An acceptor in a spherical valence band under uniaxial strain

The Luttinger parameters are γ₁ = 1 and γ₂ = γ₃ = 0.35. With spin-3/2 matrices J, in effective atomic units, H = 0.9375p² − 0.35(p·J)² + 0.05J_z² − 1/r. Enclose E, the lowest level with F_z = L_z + J_z = 3/2 and even parity, in the 3D continuum.

Bounds are rounded outwards (lower ones down, upper ones up). Gaps and percentages come from the printed numbers.

The bands' inverse masses are 0.3 and 1.7. At p = 0 the states J_z = 3/2, 1/2, −1/2, −3/2 have energies 0.1125, 0.0125, 0.0125 and 0.1125, so the lowest edge is E₀ = 0.0125. The kinetic energy is ½p·Gp for a 12×12 matrix G, whose symmetric choice has eigenvalues −0.4 (×4), 1.35 (×6) and 2.75 (×2). The momenta commute, so 0.7iε_abc J_c can be added to G_ab for free, which makes them 0.3 (×10) and 4.5 (×2).

The kinetic energy is at least 0.15p², and the sector's lowest Coulomb level has n = 1, so E ≥ −1/(2·0.3·1²) + 0.0125 ≥ −1.6542. From above, the trial function e^(−λr) with nℓ, m, spin = 1s, 0, 3/2 has ⟨H⟩ = 0.5λ² − λ + 0.1125, and λ = 1 gives E ≤ −0.3875.

To prove E ≥ ε, show that H − ε has no negative eigenvalue. For a share t of the kinetic energy, write H − ε = [t(p² + λ²)/2 − 1/r] + W. The bracket is diagonal in the Sturmians, which are Coulomb functions with the common exponent λ and ⟨1/r⟩ = 1. Its entries are tλn − 1, with n = radial nodes + ℓ + 1, so only the first few are negative. W is a sum of squares ‖Xψ‖². Projecting each Xψ on a few Sturmians can only lower it, and leaves a finite matrix (Bazley–Fox).

Take t = 0.29, λ = 2.65 and ε = −1.0058, so that W = ½p·(G − 0.29)p + diag(0.1000375, 0.0000375, 0.0000375, 0.1000375). Drop the last term, which is positive. Let c₁ to c₁₀ be ψ's coefficients on (nℓ, m, spin) = (1s, 0, 3/2), (2s, 0, 3/2), (3s, 0, 3/2), (3d, 2, −1/2), (3d, 1, 1/2), (3d, 0, 3/2), (4s, 0, 3/2), (4d, 2, −1/2), (4d, 1, 1/2), (4d, 0, 3/2). The bracket is nonnegative on all others, and on these it gives
  −0.2315c₁² + 0.537c₂² + 1.3055c₃² + 1.3055c₄² + 1.3055c₅² + 1.3055c₆² + 2.074c₇² + 2.074c₈² + 2.074c₉² + 2.074c₁₀².
Projected on n ≤ 3, the term in p·(G − t)p adds
  0.8467(c₁ + (√2/3)c₂ − (√3/3)c₃ + 1.138c₄ − 1.138c₅ + (70√6/213)c₆ − (1/3)c₇ + 0.4648c₈ − 0.4648c₉ + 0.3286c₁₀)²
  + 0.9408(c₂ − (√2/2)c₇ + (70/71)c₈ − (70/71)c₉ + (35√2/71)c₁₀)²
  + 0.03158(c₄ − (70/141)c₅ + (35√2/141)c₆ + (√6/6)c₈ − 0.2027c₉ + 0.1433c₁₀)²
  + 0.02379(c₅ − 0.2346c₆ + (√6/6)c₉ − 0.09577c₁₀)²
  + 0.01854(c₆ + (√6/6)c₁₀)²
  + 0.02631(c₈ − (70/141)c₉ + (35√2/141)c₁₀)²
  + 0.01983(c₉ − 0.2346c₁₀)²
  + 0.01545(c₁₀)².
The sum has the diagonal 0.615, 1.67, 1.59, 2.43, 2.43, 1.88, 2.64, 3.20, 3.20, 2.65. Eliminating c₁₀ down to c₁ gives the pivots 2.65, 2.97, 2.71, 2.32, 1.82, 2.05, 1.79, 1.40, 0.957, 0.019. With no negative pivots, E ≥ −1.0058.

Now every square is projected on n ≤ N + 1 and ℓ ≤ max ℓ + 1. The upper bound is Rayleigh–Ritz's on n ≤ N, with its own λ, and both are checked in interval arithmetic.
N | max ℓ | functions | λ | t | lower | upper | gap/binding | seconds, given λ
1 | 0 | 1 | 2.5 | 0.295 | −0.910 | −0.38 | 0.63 | 0.08
2 | 1 | 2 | 2.4 | 0.298 | −0.889 | −0.38 | 0.60 | 0.09
3 | 2 | 6 | 2.4 | 0.298 | −0.852 | −0.806 | 0.054 | 0.08
5 | 4 | 18 | 2.4 | 0.29 | −0.8422 | −0.8294 | 0.015 | 0.09
7 | 5 | 34 | 2.4 | 0.29 | −0.8382 | −0.8328 | 0.0064 | 0.09
10 | 6 | 74 | 2.4 | 0.29 | −0.8362 | −0.83417 | 0.0024 | 0.1
14 | 7 | 122 | 2.4 | 0.29 | −0.83526 | −0.83452 | 8.7e-4 | 0.2
20 | 8 | 242 | 2.4 | 0.29 | −0.83488 | −0.834617 | 3.1e-4 | 0.3
28 | 10 | 442 | 2.4 | 0.29 | −0.834731 | −0.834632 | 1.2e-4 | 0.7
36 | 12 | 698 | 2.4 | 0.29 | −0.834684 | −0.834636 | 5.7e-5 | 2
The binding energy obeys 0.847136 ≤ E₀ − E ≤ 0.847184, and relative gaps use its lower end. The earlier lower bounds fall short of the best upper one by 96.7% (heaviest mass) and 20% (the worked projection).

Keeping only the lowest angular momenta, at N = 20 and the same λ, with t searched afresh:
max ℓ | its weight in ψ at N = 36 (uncertified) | lower | upper
0 | 0.7637 | −0.842 | −0.38
2 | 0.2362 | −0.83488 | −0.83454
4 | 2.9e-5 | −0.83488 | −0.834617
6 | 3.2e-9 | −0.83488 | −0.834617

The best Ritz function's moments (uncertified), with the first trial's in brackets, are ⟨1/r⟩ ≈ 1.86 (1.00), ⟨r⟩ ≈ 0.878 (1.50), ⟨p²⟩ ≈ 5.27 (1.00), ⟨J_z⟩ ≈ 1.21 (1.50) and ⟨J_z²⟩ ≈ 1.86 (2.25).

Varying the coefficient of J_z²:
coefficient of J_z² | E₀ | binding at least | at most
0 | 0 | 0.92847 | 0.92857
0.025 | 0.00625 | 0.88759 | 0.88770
0.05 | 0.0125 | 0.84713 | 0.84719
0.1 | 0.025 | 0.76752 | 0.76764
0.2 | 0.05 | 0.61442 | 0.61461

The sector's lowest level of H + gJ_z² is concave in g, and its slope is the mean ⟨J_z²⟩. So the chords between lower bounds at ±g and E ≤ −0.834636 enclose that mean.
g | lower at g | lower at −g | mean ≥ | ≤
0.01 | −0.816123 | −0.853320 | 1.851 | 1.869
0.002 | −0.830965 | −0.838405 | 1.835 | 1.885
0.0002 | −0.834312 | −0.835056 | 1.62 | 2.10